A ground-state bootstrap for a spin-½ chain with XX, XZ, ZX and YY terms

Each site n ∈ ℤ has a spin ½, with Pauli matrices Xₙ, Yₙ, Zₙ, and

H = Σₙ [−XₙXₙ₊₁ + XₙZₙ₊₁ + ZₙXₙ₊₁ − 0.5 YₙYₙ₊₁].

Without a trial state, bound ⟨YₙYₙ₊₁⟩ and the energy per site, e, in every translation-invariant ground state.

Bounds are rounded outwards (lower ones down, upper ones up). Widths and percentages come from the printed bounds.

A ground state is stationary and no local operator A can lower its energy, so ⟨[H, A]⟩ = 0 and ⟨A†[H, A]⟩ ≥ 0. Here

[H, Xₙ] = 2i(Xₙ₋₁Yₙ + 0.5Yₙ₋₁Zₙ + YₙXₙ₊₁ + 0.5ZₙYₙ₊₁),
[H, Yₙ] = 2i(−Xₙ₋₁Xₙ − Xₙ₋₁Zₙ + Zₙ₋₁Zₙ − XₙXₙ₊₁ − ZₙXₙ₊₁ + ZₙZₙ₊₁),
[H, Zₙ] = 2i(Xₙ₋₁Yₙ − 0.5Yₙ₋₁Xₙ − Zₙ₋₁Yₙ − 0.5XₙYₙ₊₁ + YₙXₙ₊₁ − YₙZₙ₊₁).

A semidefinite program over locally translation-invariant density matrices on three spins gives only ⟨YₙYₙ₊₁⟩ ≥ −1. Each line adds one equation, or the real part of one inequality, rescaled and with its strings translated to the origin. It was picked for its gain and brevity, from up to 12 violated ones tried at that step. Its value at the previous optimum and the program's new bound follow. Any last steps that gained almost nothing are left out.
- A = 2X₁ − iY₁X₂ − iZ₁Y₂: ⟨4X₁X₂ + 8Y₁Y₂ − 11Z₁X₂ − 2X₁X₃ − 2X₁Z₃ − 2Y₁Y₃ + 2Z₁Z₃⟩ ≥ 6 (was −10.00), and now ⟨YₙYₙ₊₁⟩ ≥ −0.284.
- A = Z₁ − X₂ + iY₁Z₂: ⟨4X₁X₂ − 6X₁Z₂ + 5Y₁Y₂ + 2X₁Z₃ − Y₁Y₃ − 2Z₁Z₃⟩ ≥ 3 (was −2.42), and now ⟨YₙYₙ₊₁⟩ ≥ −0.156.
- A = 2X₁ − 2Z₁ − iY₁Z₂: ⟨7X₁Z₂ − 9Y₁Y₂ + 3Z₁X₂ + 8Z₁Z₂ + 4Z₁Z₃⟩ ≤ −4 (was 2.35), and now ⟨YₙYₙ₊₁⟩ ≥ 0.004.
- A = 2Z₁ − iY₁X₂ + iY₁Z₂: ⟨12X₁X₂ − 9X₁Z₂ + 6Y₁Y₂ − 5Z₁X₂ + 2Z₁Z₂ − 4X₁X₃ + 4X₁Z₃ + 4Z₁X₃ − 4Z₁Z₃⟩ ≥ 8 (was 5.38), and now ⟨YₙYₙ₊₁⟩ ≥ 0.044.

Starting afresh from ⟨YₙYₙ₊₁⟩ ≤ 1:
- A = Y₁ + 2Y₂ + 2iX₁X₂: ⟨5X₁X₂ − 11X₁Z₂ − 4Y₁Y₂ − 11Z₁X₂ − 2Z₁Z₂ − 6X₁X₃⟩ ≥ 6 (was −4.00), and now ⟨YₙYₙ₊₁⟩ ≤ 0.891.
- A = Y₁: ⟨2X₁X₂ + X₁Z₂ + Z₁X₂ − 2Z₁Z₂⟩ = 0 (was −0.27), and now ⟨YₙYₙ₊₁⟩ ≤ 0.888.

Starting afresh from e ≤ 1.623:
- A = Y₂ + iX₁X₂ + iX₁Z₂: ⟨6X₁X₂ − 7X₁Z₂ − 5Z₁X₂ − 4X₁X₃ + 2X₁Z₃⟩ ≥ 4 (was −13.75), and now e ≤ 0.224.
- A = X₁ − iY₁Z₂ − iZ₁Y₂: ⟨3X₁X₂ − 3X₁Z₂ + 3Y₁Y₂ − 5Z₁X₂ − Z₁Z₂ + 4X₁X₃ − 4X₁Z₃ − Y₁Y₃ − 2Z₁X₃⟩ ≥ 1 (was −7.92), and now e ≤ −0.320.
- A = 2X₁ − Z₁ − iZ₁Y₂: ⟨X₁Z₂ − 6Y₁Y₂ + 5Z₁X₂ + 6Z₁Z₂ + 2Y₁Y₃⟩ ≤ −2 (was 3.07), and now e ≤ −0.381.

The state may be averaged over complex conjugation and over the Pauli strings that commute with H, which settles many equations. With the remaining ones that fit the window (for single strings A within it), and the inequalities of all A on k adjacent spins, the bounds are as follows. Widths are those of e, relative to the estimate |e| ≈ 1.80553 from the trial state below.

spins | k | equations | ⟨YₙYₙ₊₁⟩ | e | width / |e| | time
3 | 2 | 1 | 0.161 to 0.800 | −1.941 to −0.912 | 57% | 0.05 s
4 | 3 | 14 | 0.282 to 0.610 | −1.941 to −1.304 | 35% | 0.2 s
5 | 3 | 40 | 0.303 to 0.547 | −1.849 to −1.349 | 28% | 0.6 s
6 | 3 | 200 | 0.304 to 0.521 | −1.849 to −1.436 | 23% | 7 s

A matrix-product state of bond dimension 32 has ⟨YₙYₙ₊₁⟩ = 0.3230 and proves e ≤ −1.80553. On six spins:

conditions | ⟨YₙYₙ₊₁⟩
equations only | −0.718 to 0.757
equations, k = 1 | −0.396 to 0.757
equations, k = 2 | 0.191 to 0.563
equations, k = 3 | 0.304 to 0.521
e ≤ −1.80553 only | 0.234 to 0.554
equations, k = 3, e ≤ −1.80553 | 0.311 to 0.423

The interval from commutators, of width 0.217, is 1.5 times narrower than the one from the trial energy, of width 0.320. On six spins positivity alone gives e ≥ −1.849, and commutators add nothing to these digits. Without a trial state, the best bounds are 0.304 ≤ ⟨YₙYₙ₊₁⟩ ≤ 0.521 and −1.849 ≤ e ≤ −1.436. They come from the first table's row for six spins. The programs' certificates are not printed.